Density-matrix conditions for a 12-site piece of the square lattice in the Hubbard model

The sites, with one orbital each, lie on a square grid:

 1   2
 3   4   5   6
     7       8
     9  10  11  12

The 13 nearest-neighbour bonds are 1–2, 3–4–5–6, 9–10–11–12, 1–3, 2–4, 4–7, 6–8, 7–9 and 8–11. The Hamiltonian is H = −t Σ hᵢⱼ + U Σ nᵢ↑nᵢ↓, where hᵢⱼ = Σσ (c†ᵢσ cⱼσ + h.c.) hops along a bond. Here t = 1 and U = 8, so energies are in units of t.

We bound E₀, the lowest energy of this finite lattice model with 11 electrons and any spin, by minimizing ⟨H⟩ under conditions that every two-electron density matrix obeys. The dual solutions are verified in interval arithmetic.

Bounds are rounded outwards (lower ones down, upper ones up). Gaps, gains and their percentages come from the printed numbers.

The one-electron levels are ±2.395, ±1.943, ±1.414, ±1.163, ±0.370 and 0 (twice), so 11 free electrons leave an open shell, with one in the two orbitals at 0. The best determinant found gives E₀ ≤ −4.280 and a Lanczos vector of spin 1/2 over 731,808 determinants gives E₀ ≤ −5.624, a correlation energy of 1.344.

Averaged over spin rotations and the four permutations of the sites that preserve H, the one- and two-electron density matrices have 2169 distinct entries, which fix ⟨H⟩ and are tied by ⟨Σnᵢ⟩ = 11 and ⟨c†c(Σnᵢ − 11)⟩ = 0. Condition D asks for ⟨A†A⟩ ≥ 0 for every combination A of products cc, which gives blocks of 78 singlet and 66 triplet pairs. Alone, it lets all 55 electron pairs take the ground state of two electrons with the one-body terms divided by 10. That energy is at least −0.4404 for a singlet and −0.4338 for a triplet, so E₀ ≥ 55×(−0.4404) = −24.2220. This puts 8.43 electrons in one orbital.

Q does the same for c†c†, and G for c†c less a constant, with 144 charge and 144 spin operators. T1 and T2 ask for ⟨A†A + AA†⟩ ≥ 0 with A made of ccc or of c†cc, in which three-electron terms cancel. Here their terms lie on at most two sites or on one of the 18 connected triples. Symmetry splits the blocks further.

conditions | largest block | seconds | E₀ ≥ | gap/correlation energy
DQ | 43 | 3.8 | −10.745 | 381%
DG | 74 | 7.9 | −7.620 | 149%
DQG | 74 | 9.4 | −7.287 | 124%
DQG + T1 | 82 | 11 | −6.704 | 80%
DQG + T2 terms within a bond | 74 | 11 | −7.190 | 117%
DQG + T2 terms on any two sites | 206 | 13 | −6.600 | 73%
DQG + T1 + T2 | 254 | 18 | −6.289 | 49%

The optima found violate the missing conditions by these lowest eigenvalues, for A with a unit vector of coefficients over distinct products of spin orbitals.

optimum | Q (singlet, triplet) | G (charge, spin) | T1 (spin ½, 3/2) | T2 (spin ½, 3/2)
D | −4.4, −4.4 | −19, −38 | −3.4, −1.9 | −15, −14
DQ | imposed | −0.84, −0.89 | −0.14, −0.083 | −0.87, −0.90
DG | −0.058, −0.024 | imposed | −0.091, −0.035 | −0.12, −0.069
DQG | imposed | imposed | −0.068, −0.028 | −0.089, −0.073
DQG + T1 | imposed | imposed | imposed | −0.056, −0.064

A most violated T2 operator at the DQG optimum has 2%, 60% and 38% of its weight on one, two and three sites. Of the 0.998 that T1 and T2 gain together, T1 alone brings 58% and T2 within bonds 10%. Taking one block out of DQG lowers its unrounded bound by 1.167 for D's singlets, 0.522 for G's spin block, 0.329 for Q's singlets, 0.134 for G's charge block and 0.019 for D's triplets, and by under 0.001 for Q's triplets. Some of the uncertified optimal moments compare with the symmetry-averaged trial state's as follows.

moment | DQ | DQG | all five | trial state
⟨n₁⟩ | 0.912 | 0.927 | 0.937 | 0.960
⟨n₂⟩ | 0.928 | 0.921 | 0.939 | 0.951
⟨n₄⟩ | 0.905 | 0.883 | 0.860 | 0.804
⟨n₅⟩ | 0.914 | 0.916 | 0.902 | 0.892
⟨n₆⟩ | 0.910 | 0.917 | 0.917 | 0.914
⟨n₁↑n₁↓⟩ | 0.011 | 0.017 | 0.027 | 0.029
⟨n₂↑n₂↓⟩ | 0.008 | 0.015 | 0.025 | 0.028
⟨n₄↑n₄↓⟩ | 0.011 | 0.030 | 0.043 | 0.039
⟨n₅↑n₅↓⟩ | 0.009 | 0.019 | 0.029 | 0.029
⟨n₆↑n₆↓⟩ | 0.012 | 0.023 | 0.034 | 0.033
⟨h₁₂⟩ | 0.975 | 0.688 | 0.653 | 0.615
⟨h₂₄⟩ | 0.585 | 0.583 | 0.593 | 0.576
⟨h₄₅⟩ | 0.864 | 0.700 | 0.723 | 0.627
⟨h₅₆⟩ | 1.002 | 0.776 | 0.798 | 0.785
⟨h₆₈⟩ | 1.095 | 0.782 | 0.791 | 0.721
⟨S₁·S₂⟩ | −0.902 | −0.360 | −0.353 | −0.406
⟨S₂·S₄⟩ | −0.318 | −0.224 | −0.219 | −0.216
⟨S₄·S₅⟩ | −0.660 | −0.269 | −0.220 | −0.127
⟨S₅·S₆⟩ | −0.867 | −0.378 | −0.353 | −0.371
natural occupation 5 | 1.383 | 1.064 | 0.999 | 1.000
natural occupation 6 | 0.841 | 0.872 | 0.941 | 0.974
natural occupation 7 | 0.590 | 0.757 | 0.680 | 0.969

As the electron number N varies, the first three rungs give these lower bounds.

N | best determinant | trial spin | E₀ ≤ | DQ | DG | DQG | last gap/correlation energy
7 | −7.474 | 1/2 | −9.110 | −11.343 | −9.777 | −9.675 | 35%
8 | −6.945 | 0 | −8.939 | −12.012 | −9.885 | −9.700 | 38%
9 | −6.102 | 1/2 | −8.140 | −12.119 | −9.654 | −9.356 | 60%
10 | −5.306 | 0 | −7.078 | −11.738 | −8.992 | −8.604 | 86%
11 | −4.280 | 1/2 | −5.624 | −10.745 | −7.620 | −7.287 | 124%
12 | −3.165 | 1 | −4.023 | −8.447 | −4.842 | −4.759 | 86%
13 | 3.761 | 1/2 | 2.376 | −2.745 | −0.543 | 0.713 | 120%